Testing a 2-RDM bound against second-order perturbation theory: one Ge–Ge σ bond and two Ge–H σ bonds of digermane with its Ge1–Ge2 bond stretched to 3.50 Å

Digermane (Ge₂H₆, SMILES [GeH3][GeH3], with its heavy atoms numbered from the left), with its Ge1–Ge2 bond stretched from 2.36 to 3.50 Å. Bond lengths in Å: Ge1–H4, Ge2–H6 1.50. We keep 6 electrons in 6 delocalized RHF/def2-SVP orbitals, named by their main parts, and freeze the other 64. Filled in the mean field: 1 = σ(Ge1–H4) + σ(Ge2–H6) + σ(Ge1–Ge2), 2 = σ(Ge1–H4) − σ(Ge2–H6), 3 = σ(Ge1–Ge2). Empty: 4 = σ*(Ge1–Ge2), 5 = σ*(Ge1–H4) − σ*(Ge2–H6), 6 = σ*(Ge1–H4) + σ*(Ge2–H6).

H = Σ h_pq E_pq + ½ Σ (pq|rs)(E_pq E_rs − δ_qr E_ps), where E_pq = a_p†a_q + b_p†b_q, and a and b annihilate up and down electrons. Our bounds are for this finite model, defined by these rounded integrals, with h_pq = h_qp, (pq|rs) = (qp|rs) = (rs|pq) and all others zero. Repulsion integrals under 15 were replaced by their mean field. All energies are in millihartree.
h11 = −1805, h22 = −1792, h33 = −1540, h44 = −1403, h55 = −1148, h66 = −1136, h13 = −6, h16 = 11, h24 = −44, h25 = 29, h36 = −70, h45 = −62
(11|11) = 326, (11|22) = 331, (11|33) = 243, (11|44) = 246, (11|55) = 289, (11|66) = 295, (22|22) = 338, (22|33) = 233, (22|44) = 236, (22|55) = 293, (22|66) = 299, (33|33) = 313, (33|44) = 295, (33|55) = 239, (33|66) = 239, (44|44) = 299, (44|55) = 240, (44|66) = 242, (55|55) = 281, (55|66) = 284, (66|66) = 289
(12|12) = 214, (13|13) = 32, (14|14) = 22, (15|15) = 47, (16|16) = 50, (23|23) = 26, (24|24) = 17, (25|25) = 52, (26|26) = 54, (34|34) = 83, (35|35) = 25, (36|36) = 18, (45|45) = 16, (46|46) = 19, (56|56) = 157
(11|13) = −24, (11|16) = −21, (11|25) = −30, (11|36) = 28, (11|45) = 24, (22|13) = −33, (22|16) = −28, (22|25) = −36, (22|36) = 30, (22|45) = 24, (33|13) = 36, (33|16) = 15, (33|24) = 22, (33|25) = 15, (44|13) = 31, (44|16) = 24, (44|24) = 23, (44|25) = 22, (55|13) = −18, (55|16) = −25, (55|25) = −29, (55|36) = 18, (66|13) = −19, (66|16) = −23, (66|25) = −29, (66|36) = 21, (66|45) = 16
(12|15) = −37, (12|23) = −59, (12|26) = −37, (12|34) = 78, (12|35) = 35, (12|46) = 37, (12|56) = 170, (13|16) = 24, (13|24) = 20, (13|25) = 25, (14|15) = 17, (14|26) = 19, (14|34) = 22, (15|23) = 21, (15|26) = 50, (15|35) = −18, (15|56) = −36, (16|24) = 18, (16|25) = 50, (16|36) = −17, (23|26) = 22, (23|56) = −50, (24|25) = 17, (25|36) = −21, (26|35) = −22, (26|56) = −34, (34|56) = 77, (35|46) = 19, (35|56) = 20, (36|45) = 15, (46|56) = 25

To see why a bound on the energy E of the lowest singlet is loose, we weaken the correlation. Let F = Σ ε_p n_p, where ε is the diagonal of the Fock matrix, and replace H by F + λ(H − F). Does the bound get the energy right to second order in λ, and which conditions make it do so? The variational 2-RDM (two-electron reduced density matrix) lower bound, or bootstrap, is a semidefinite program. Its unknowns are the one- and two-body moments (expectation values), and it minimizes ⟨H⟩ under conditions that the true state meets. The moments that it finds, the minimizer, need not be those of any state. They can be taken real, and averaged over spin rotations and the changes of orbitals' signs that leave H unchanged. We start with the sum rules ⟨N⟩ = 6, ⟨E_pq N⟩ = 6⟨E_pq⟩ and ⟨S²⟩ = 0, and with ⟨O†O⟩ ≥ 0 for every O that removes two electrons (the P condition), adds two (Q) or moves one (G). At each step we try further conditions, shortlist them by their results, and from that list keep the cheapest that gains at least three quarters as much as the best, as λ → 0 when we aim at weak coupling and otherwise at λ = 1. But if we aim at weak coupling and some get the second order right, we keep the cheapest of those.

For orbital 1, say, α1 = a1†a1, β1 = b1†b1, α1′ = 1 − α1, n1 = E11, m1 = 2 − n1, S1 is its spin, and z1 and d1 project on zero and double occupation. A configuration lists the number of electrons in each orbital. The upper bound comes from a trial state, here the lowest singlet eigenvector, at −6658.113. Its main configurations, with their weights rounded down, are 222000 92.4%, 220200 5.1%, 112011 0.60%, 121200 0.35%, 202020 0.17%, 202002 0.17%. Numbers are computed in floating point unless they are called proved. Proved bounds are rounded outwards. Unproved energies and gains can be off by 1 in their last digit, as we round them so that they add up. Working uses the printed numbers, an expectation value given without working uses the unrounded moments, and a 0 may be a small number rounded.

The ε_p = h_pp + Σ_i [2(pp|ii) − (pi|pi)], summed over filled i, are −577, −566, −333, 29, 370 and 408. The mean-field determinant has ⟨H⟩ = −6613.
Second-order perturbation theory lowers the energy by λ² times the sum over excitations of a squared matrix element divided by the rise in F. That is 83²/724 ≈ 9.52 for 33→44, 4(50² − 50·50 + 50²)/1921 ≈ 5.21 for 12→56, 54²/1948 ≈ 1.50 for 22→66, 52²/1872 ≈ 1.44 for 22→55, 50²/1970 ≈ 1.27 for 11→66, 47²/1894 ≈ 1.17 for 11→55, 4(21² − (−21)·(−22) + 22²)/1677 ≈ 1.10 for 23→56, 2·22²/968 ≈ 1.00 for 13→44 and 3.65 for the rest, which add up to 25.86.

At λ = 1, ½ and ¼, the lowest singlet's energy less the determinant's, divided by λ², is −45.113, −32.889 and −28.944. The gaps that P, Q and G leave, divided by λ², are 1.496, 0.836 and 0.702. Their limit as λ → 0 comes from another semidefinite program, for the first- and second-order changes in the moments, and is 0.619. It isn't zero, so P, Q and G get even the second-order energy wrong.

Step 1. We aim at weak coupling, and look at λ = ¼, with the lowest eigenvector there as the trial state. We show a few of the moments, rounded, in units of 10⁻⁵. We mostly pick ones that differ a lot from the trial state's, or that a test below depends on.
moment | meaning | trial state | minimizer
m1m2 | holes in orbital 1 times holes in orbital 2 | 25 | 54
m1n6 | holes in orbital 1 times electrons in orbital 6 | 47 | 71
m3n5 | holes in σ(Ge1–Ge2) times electrons in orbital 5 | 17 | 32
n5n6 | electrons in orbital 5 times electrons in orbital 6 | 25 | 55
E53² | a pair from σ(Ge1–Ge2) to orbital 5 | −919 | −1286
E61² | a pair from orbital 1 to orbital 6 | −1388 | −1566
E31n4 | an electron from orbital 1 to σ(Ge1–Ge2), times electrons in σ*(Ge1–Ge2) | −99 | −106
Against the trial state, the minimizer changes the terms of H that move no electrons by +0.031. Among the others, it saves most on moving a pair from σ(Ge1–Ge2) to orbital 5 (−0.023), then a pair from orbital 1 to orbital 6 (−0.022), then two electrons from orbitals 1 and 2 to orbitals 5 and 6 (−0.020).
With K = n4 + n5 + n6 electrons excited, ⟨K(K − 1)⟩/⟨K⟩ would be 1 for double excitations alone. It is 1.00 in the trial state and 1.33 in the minimizer, whose excitations come in larger bunches.

To leading order, a double excitation's probability is the square of its amplitude, the moment that moves two electrons from given filled to given empty spin orbitals. So the sum of those squares, divided by half the number of excited electrons, should be at most 1 to that order. It is 0.999 in the trial state and 1.031 in the minimizer, which gets more amplitude than it pays for in excited electrons.

To find the numbered tests, we scan thousands of simple inequalities at the minimizer, and pick a few that it breaks, favouring short ones with a large estimated gain.

Erdahl's T1 condition is ⟨O†O + OO†⟩ ≥ 0 for any sum O of products of three annihilators. The three-body terms cancel.
(1) This tests the amplitude for moving an electron from σ*(Ge1–Ge2) to orbital 5 with the T1 operators u = a3b4a5, v = a1b4a5 and w = a3a4b4, writing (u,v) for ⟨u†v + vu†⟩.
(u,u) = ⟨α3β4α5 + α3′β4′α5′⟩ = ⟨½ m3 − ¼ m3n4 − ¼ m3n5 + ¼ n4n5 − ⅓ S3·S4 + ⅓ S3·S5 − ⅓ S4·S5⟩ = ½(241) − ¼(458) − ¼(32) + ¼(15) − ⅓(0) + ⅓(0) − ⅓(0) = 1.75
(v,v) = ⟨α1β4α5 + α1′β4′α5′⟩ = ⟨½ m1 − ¼ m1n4 − ¼ m1n5 + ¼ n4n5 − ⅓ S1·S4 + ⅓ S1·S5 − ⅓ S4·S5⟩ = ½(68) − ¼(45) − ¼(69) + ¼(15) − ⅓(−1) + ⅓(0) − ⅓(0) ≈ 9.6
(w,w) = ⟨α3α4β4 + α3′α4′β4′⟩ = ⟨½ m3 + d4 − ½ m3n4⟩ = ½(241) + 125 − ½(458) = 16.5
(u,v) = ⟨−a3†a1 + a3†a1β4 + a3†a1α5⟩ = ⟨−½ E31 + ⅓ E31n4 + ⅙ E31n5 + ⅙ E41E34 − ⅙ E51E35⟩ = −½(−32) + ⅓(−106) + ⅙(25) + ⅙(53) − ⅙(−12) ≈ −4.3
(u,w) = ⟨a5†a4α3′ − a5†a4β4⟩ = ⟨−½ n4E54 + ⅙ E54m3 + ⅙ E53E34⟩ = −½(4) + ⅙(−12) + ⅙(−4) ≈ −4.7
(v,w) = ⟨−a1†a5†a4a3⟩ = ⟨−⅙ E13E54 + ⅙ E53E14⟩ = −⅙(10) + ⅙(−3) ≈ −2.2
For O = 3u + v + w, (O,O) = 9(1.75) + 9.6 + 16.5 + 6(−4.3) + 6(−4.7) + 2(−2.2) = −16.55, which is impossible. The trial state gives 20.7.

T2 is like T1, but for products of a creator followed by two annihilators. T2′ extends T2 by letting each of its two squares add its own single annihilators, on any of the same orbitals, to O. Braces limit O to some orbitals. Three sets in braces give the orbitals for each of O's three factors. Doublet or quartet limits O to that spin. We can ask that a few orbitals have a positive reduced density matrix, with only the electron numbers and spins that the other orbitals can complete. Its higher moments are new unknowns, shared with any other condition on those orbitals.
A condition's cost is its number of Lagrange multipliers: one for an equation or inequality, and r(r + 1)/2 for each spin block with r rows, which makes 2034 for P, Q and G.
Several candidates are chosen in advance, with each factor on all the filled or all the empty orbitals. They include two blocks of T2′ that we already expect, together, to get the second order right. To search for good orbitals for another condition, we estimate the gains of many choices at the λ that we look at, solve with up to three of the most promising, and list the best at that λ. Other candidates may just take the orbitals of a numbered test. In all we solve with 20 conditions, and list 12.
condition | cost | gap/λ² at 1 | at ½ | at ¼ | as λ → 0
density matrix of {1,3,4} | 105 | 1.468 | 0.772 | 0.632 | 0.552
quartet T1 | 210 | 1.231 | 0.758 | 0.654 | 0.587
T1 on {1,3,4,5} | 220 | 1.284 | 0.716 | 0.612 | 0.551
doublet T1 on {2,3}{1,2,3}{4,5,6} | 300 | 1.266 | 0.486 | 0.358 | 0.299
T1 on {2,3}{1,2,3}{4,5,6} | 345 | 1.171 | 0.434 | 0.303 | 0.251
T1 on {1,2,3}{4,5,6}{4,5,6} | 423 | 1.084 | 0.365 | 0.264 | 0.232
T2 on {4,5,6}†{1,2,3}{1,2,3} | 423 | 1.496 | 0.836 | 0.702 | 0.619
T2′ on {1,3,4}†{3,5}{4,5} | 480 | 1.473 | 0.756 | 0.609 | 0.532
T2′ on {1,2,3}†{4,5,6}{4,5,6} | 825 | 1.436 | 0.525 | 0.283 | 0.130
T2′ on {4,5,6}†{1,2,3}{1,2,3} | 825 | 1.263 | 0.460 | 0.278 | 0.174
T2′ on {1,2,3}†{4,5,6}{4,5,6} plus T2′ on {4,5,6}†{1,2,3}{1,2,3} | 1650 | 1.239 | 0.384 | 0.160 | 0.000
T2 on {4,5,6}†{1,2,3}{4,5,6} | 1863 | 1.158 | 0.420 | 0.312 | 0.267
The cheapest that gets the second order right, to these digits, is T2′ on {1,2,3}†{4,5,6}{4,5,6} plus T2′ on {4,5,6}†{1,2,3}{1,2,3}. We keep T2′ on {1,2,3}†{4,5,6}{4,5,6} plus T2′ on {4,5,6}†{1,2,3}{1,2,3}.

Step 2. We aim at full strength, and look at λ = 1. The unit is now 10⁻⁴.
moment | meaning | trial state | minimizer
z2 | orbital 2 empty | 46 | 84
m1m2 | holes in orbital 1 times holes in orbital 2 | 83 | 297
m2n5 | holes in orbital 2 times electrons in orbital 5 | 171 | 311
n5n6 | electrons in orbital 5 times electrons in orbital 6 | 84 | 293
E21² | a pair from orbital 1 to orbital 2 | 85 | 32
Against the trial state, the minimizer changes the terms of H that move no electrons by −2.56. Among the others, it saves most on moving a pair from orbital 1 to orbital 2 (−1.13), then a pair from orbital 5 to orbital 6 (−0.79), then a pair from σ(Ge1–Ge2) to orbital 5 (−0.50).
⟨K(K − 1)⟩/⟨K⟩ is 1.51, against 1.05 in the trial state.

(2) This tests the amplitude for moving two electrons from orbitals 1 and 2 to σ(Ge1–Ge2) and σ*(Ge1–Ge2) with the T2 operators u = b2†a1a2, v = b2†a3a4 and w = b2†a2a3.
(u,u) = ⟨α1α2β2′ + α1′α2′β2⟩ = ⟨½ m2 − z2 + ⅔ S1·S2⟩ = ½(203) − 84 + ⅔(−14) ≈ 8.2
(v,v) = ⟨β2′α3α4 + β2α3′α4′⟩ = ⟨½ m3 − ¼ m2m3 + ¼ m2n4 − ¼ m3n4 + ⅓ S2·S3 + ⅓ S2·S4 + ⅓ S3·S4⟩ = ½(1167) − ¼(65) + ¼(95) − ¼(2255) + ⅓(−14) + ⅓(0) + ⅓(2) = 23.25
(w,w) = ⟨α2β2′α3 + α2′β2α3′⟩ = ⟨½ m2 − z2 + ⅔ S2·S3⟩ = ½(203) − 84 + ⅔(−14) ≈ 8.2
(u,v) = ⟨a3†a4†a2a1⟩ = ⟨⅙ E31E42 − ⅙ E41E32⟩ = ⅙(−77) − ⅙(75) ≈ −25.3
(u,w) = ⟨a3†a1α2′ − a3†a1β2′⟩ = ⟨−⅙ E31m2 + ⅓ E32E21⟩ = −⅙(34) + ⅓(−12) ≈ −9.7
(v,w) = ⟨−a4†a2β2′ + a4†a2α3′⟩ = ⟨−½ E42m2 + ⅙ E42m3 + ⅙ E43E32⟩ = −½(−12) + ⅙(−14) + ⅙(−17) ≈ 0.8
For O = 3u + 2v + w, (O,O) = 9(8.2) + 4(23.25) + 8.2 + 12(−25.3) + 6(−9.7) + 4(0.8) ≈ −184, which is impossible. The trial state gives 110.

(3) This tests the amplitude for moving two electrons from orbitals 1 and 2 to σ(Ge1–Ge2) and σ*(Ge1–Ge2) with the T1 operators u = a1a2a5, v = a3a4a5 and w = a2a3a5.
(u,u) = ⟨α1α2α5 + α1′α2′α5′⟩ = ⟨½ n5 + ¼ m1m2 − ¼ m1n5 − ¼ m2n5 + ⅓ S1·S2 + ⅓ S1·S5 + ⅓ S2·S5⟩ = 15
(v,v) = ⟨α3α4α5 + α3′α4′α5′⟩ = ⟨½ m3 − ¼ m3n4 − ¼ m3n5 + ¼ n4n5 + ⅓ S3·S4 + ⅓ S3·S5 + ⅓ S4·S5⟩ = 5
(w,w) = ⟨α2α3α5 + α2′α3′α5′⟩ = ⟨½ n5 + ¼ m2m3 − ¼ m2n5 − ¼ m3n5 + ⅓ S2·S3 + ⅓ S2·S5 + ⅓ S3·S5⟩ = 6
(u,v) = ⟨a3†a4†a2a1⟩ = ⟨⅙ E31E42 − ⅙ E41E32⟩ = −25
(u,w) = ⟨a3†a1α2′ − a3†a1α5⟩ = ⟨⅙ E31m2 − ⅙ E31n5 + ⅙ E32E21 + ⅙ E51E35⟩ = −15
(v,w) = ⟨a4†a2α3′ − a4†a2α5⟩ = ⟨⅙ E42m3 − ⅙ E42n5 + ⅙ E43E32 + ⅙ E52E45⟩ = −3
For O = 2u + 2v + w, (O,O) = 4(15) + 4(5) + 6 + 8(−25) + 4(−15) + 4(−3) = −186, which is impossible. The trial state gives 45.

We solve with 11 conditions, and list 7.
condition | cost | gap/λ² at 1 | at ½ | at ¼ | as λ → 0
T2 on {2}†{1,3}{2,4} | 46 | 1.154 | 0.366 | 0.154 | 0.000
T1 on {5}{1,3}{2,4} | 46 | 1.082 | 0.349 | 0.147 | 0.000
quartet T1 | 210 | 0.990 | 0.325 | 0.137 | 0.000
T1 on {1,2,3}{1,2,3}{4,5,6} | 423 | 0.976 | 0.230 | 0.095 | 0.000
T2′ on {1,2,3} | 606 | 1.200 | 0.375 | 0.157 | 0.000
T2 on {1,2,5}†{2,4}{1,2,3} | 681 | 1.090 | 0.353 | 0.149 | 0.000
T2 on {4,5,6}†{1,2,3}{4,5,6} | 1863 | 1.049 | 0.278 | 0.112 | 0.000
We keep quartet T1.

Step 3. We aim at full strength, and look at λ = 1.
moment | meaning | trial state | minimizer
d4 | σ*(Ge1–Ge2) doubly occupied | 570 | 585
m1m2 | holes in orbital 1 times holes in orbital 2 | 83 | 190
n5n6 | electrons in orbital 5 times electrons in orbital 6 | 84 | 173
E21² | a pair from orbital 1 to orbital 2 | 85 | 61
E53² | a pair from σ(Ge1–Ge2) to orbital 5 | −381 | −555
Against the trial state, the minimizer changes the terms of H that move no electrons by −0.30. Among the others, it saves most on moving a pair from orbital 1 to orbital 2 (−0.50), then a pair from σ(Ge1–Ge2) to orbital 5 (−0.43), then a pair from orbital 5 to orbital 6 (−0.28).
⟨K(K − 1)⟩/⟨K⟩ is 1.31, against 1.05 in the trial state.

(4) This tests the amplitude for moving a pair from orbital 5 to orbital 6 with the T2 operators u = b5†a4a6, v = b6†a4a5 and w = b4†a3a4.
(u,u) = ⟨α4β5′α6 + α4′β5α6′⟩ = ⟨½ n5 − ¼ n4n5 + ¼ n4n6 − ¼ n5n6 + ⅓ S4·S5 + ⅓ S4·S6 + ⅓ S5·S6⟩ = ½(195) − ¼(78) + ¼(73) − ¼(173) + ⅓(−12) + ⅓(−6) + ⅓(−43) ≈ 33
(v,v) = ⟨α4α5β6′ + α4′α5′β6⟩ = ⟨½ n6 + ¼ n4n5 − ¼ n4n6 − ¼ n5n6 + ⅓ S4·S5 + ⅓ S4·S6 + ⅓ S5·S6⟩ = ½(189) + ¼(78) − ¼(73) − ¼(173) + ⅓(−12) + ⅓(−6) + ⅓(−43) ≈ 32
(w,w) = ⟨α3α4β4′ + α3′α4′β4⟩ = ⟨½ n4 − d4 + ⅔ S3·S4⟩ = ½(1195) − 585 + ⅔(0) = 12.5
(u,v) = ⟨−a6†b6†b5a5⟩ = ⟨−½ E65²⟩ = −½(64) = −32
(u,w) = ⟨a6†b4†b5a3⟩ = ⟨⅙ E43E65 + ⅓ E63E45⟩ = ⅙(−9) + ⅓(−17) ≈ −7.2
(v,w) = ⟨a5†b4†b6a3⟩ = ⟨⅙ E43E56 + ⅓ E53E46⟩ = ⅙(−8) + ⅓(−5) = −3
For O = 3u + 3v + 2w, (O,O) = 9(33) + 9(32) + 4(12.5) + 18(−32) + 12(−7.2) + 12(−3) ≈ −63, which is impossible. The trial state gives 44.

We solve with 10 conditions, and list 6.
condition | cost | gap/λ² at 1 | at ½ | at ¼ | as λ → 0
T1 on {1,2,3}{1,2,3}{4,5,6} | 423 | 0.819 | 0.202 | 0.082 | 0.000
density matrix of {3,4,5,6} | 860 | 0.830 | 0.277 | 0.115 | 0.000
density matrix of {1,3,4,5} | 860 | 0.742 | 0.216 | 0.089 | 0.000
T1 on {1,2,3,4,5} | 875 | 0.800 | 0.258 | 0.108 | 0.000
T2′ on {4,5}†{1,3,6}{2,4,5} | 1347 | 0.866 | 0.280 | 0.116 | 0.000
T2 on {1,2,3}†{1,2,3}{4,5,6} | 1863 | 0.796 | 0.188 | 0.078 | 0.000
We keep the density matrix of {1,3,4,5}.

Step 4. We aim at full strength, and look at λ = 1.
moment | meaning | trial state | minimizer
m1m2 | holes in orbital 1 times holes in orbital 2 | 83 | 177
m1m3 | holes in orbital 1 times holes in σ(Ge1–Ge2) | 68 | 91
n5n6 | electrons in orbital 5 times electrons in orbital 6 | 84 | 170
E21² | a pair from orbital 1 to orbital 2 | 85 | 66
E65² | a pair from orbital 5 to orbital 6 | 82 | 60
Against the trial state, the minimizer changes the terms of H that move no electrons by −0.53. Among the others, it saves most on moving a pair from orbital 1 to orbital 2 (−0.41), then a pair from orbital 5 to orbital 6 (−0.35), then a pair from orbital 1 to orbital 6 (−0.25).
⟨K(K − 1)⟩/⟨K⟩ is 1.26, against 1.05 in the trial state.

(5) This tests the amplitude for moving a pair from orbital 1 to orbital 2 with the T2 operators u = b1†a2a3, v = b2†a1a3 and w = b3†a3a4.
(u,u) = ⟨β1′α2α3 + β1α2′α3′⟩ = ⟨½ m1 − ¼ m1m2 − ¼ m1m3 + ¼ m2m3 + ⅓ S1·S2 + ⅓ S1·S3 + ⅓ S2·S3⟩ = ½(217) − ¼(177) − ¼(91) + ¼(56) + ⅓(−39) + ⅓(−38) + ⅓(−9) ≈ 26.8
(v,v) = ⟨α1β2′α3 + α1′β2α3′⟩ = ⟨½ m2 − ¼ m1m2 + ¼ m1m3 − ¼ m2m3 + ⅓ S1·S2 + ⅓ S1·S3 + ⅓ S2·S3⟩ = ½(199) − ¼(177) + ¼(91) − ¼(56) + ⅓(−39) + ⅓(−38) + ⅓(−9) ≈ 35
(w,w) = ⟨α3β3′α4 + α3′β3α4′⟩ = ⟨½ m3 − z3 + ⅔ S3·S4⟩ = ½(1158) − 548 + ⅔(0) = 31
(u,v) = ⟨−a2†b2†b1a1⟩ = ⟨−½ E21²⟩ = −½(66) = −33
(u,w) = ⟨a4†b1†b3a2⟩ = ⟨⅙ E12E43 + ⅓ E42E13⟩ = ⅙(−4) + ⅓(−15) ≈ −5.7
(v,w) = ⟨a4†b2†b3a1⟩ = ⟨⅙ E21E43 + ⅓ E41E23⟩ = ⅙(−22) + ⅓(7) ≈ −1.3
For O = 6u + 5v + w, (O,O) = 36(26.8) + 25(35) + 31 + 60(−33) + 12(−5.7) + 10(−1.3) ≈ −191, which is impossible. The trial state gives 78.

Three-positivity is ⟨O†O⟩ ≥ 0 for every O with terms of degree one and three, with the three-body moments as new unknowns.
We solve with 11 conditions, and list 6.
condition | cost | gap/λ² at 1 | at ½ | at ¼ | as λ → 0
(5) with any coefficients | 6 | 0.735 | 0.215 | 0.089 | 0.000
T1 on {1,2,3}{4,5,6}{4,5,6} | 423 | 0.712 | 0.163 | 0.061 | 0.000
three-positivity on {1,2,3} | 1094 | 0.736 | 0.214 | 0.089 | 0.000
quartet T2 on {1,2,3,4,6} | 1275 | 0.563 | 0.167 | 0.069 | 0.000
T2 on {4,5,6}†{1,2,3}{4,5,6} | 1863 | 0.706 | 0.162 | 0.058 | 0.000
T2′ on {4,5,6}†{4,5,6}{2,3,4,5} | 2863 | 0.654 | 0.203 | 0.084 | 0.000
We keep quartet T2 on {1,2,3,4,6}.

At λ = 1 the gap is now 0.563, and the error in the second-order energy has gone from 0.619 to 0.000. Leaving out each addition in turn would lose 0.020, 0.082, 0.244 and 0.179 at λ = 1. For comparison, P, Q and G would leave 0.209 with all of T1 at a cost of 2695, or 0.012 with all of T2′ at a cost of 30201.

For the conditions that we kept, the Lagrange multipliers write H as a constant plus terms with nonnegative expectation values (a sum-of-squares certificate, too long to print). Rounding them and the trial state, checking in exact arithmetic and rounding the result outwards proves −6658.676 ≤ E ≤ −6658.112.
Evaluating the certificate in the trial state shows where the remaining gap is, rounded so as to add up: 0.042 in P, 0.065 in Q, 0.208 in G, 0.030 in T2′ on {1,2,3}†{4,5,6}{4,5,6} plus T2′ on {4,5,6}†{1,2,3}{1,2,3}, 0.032 in quartet T1, 0.037 in the density matrix of {1,3,4,5} and 0.149 in quartet T2 on {1,2,3,4,6}.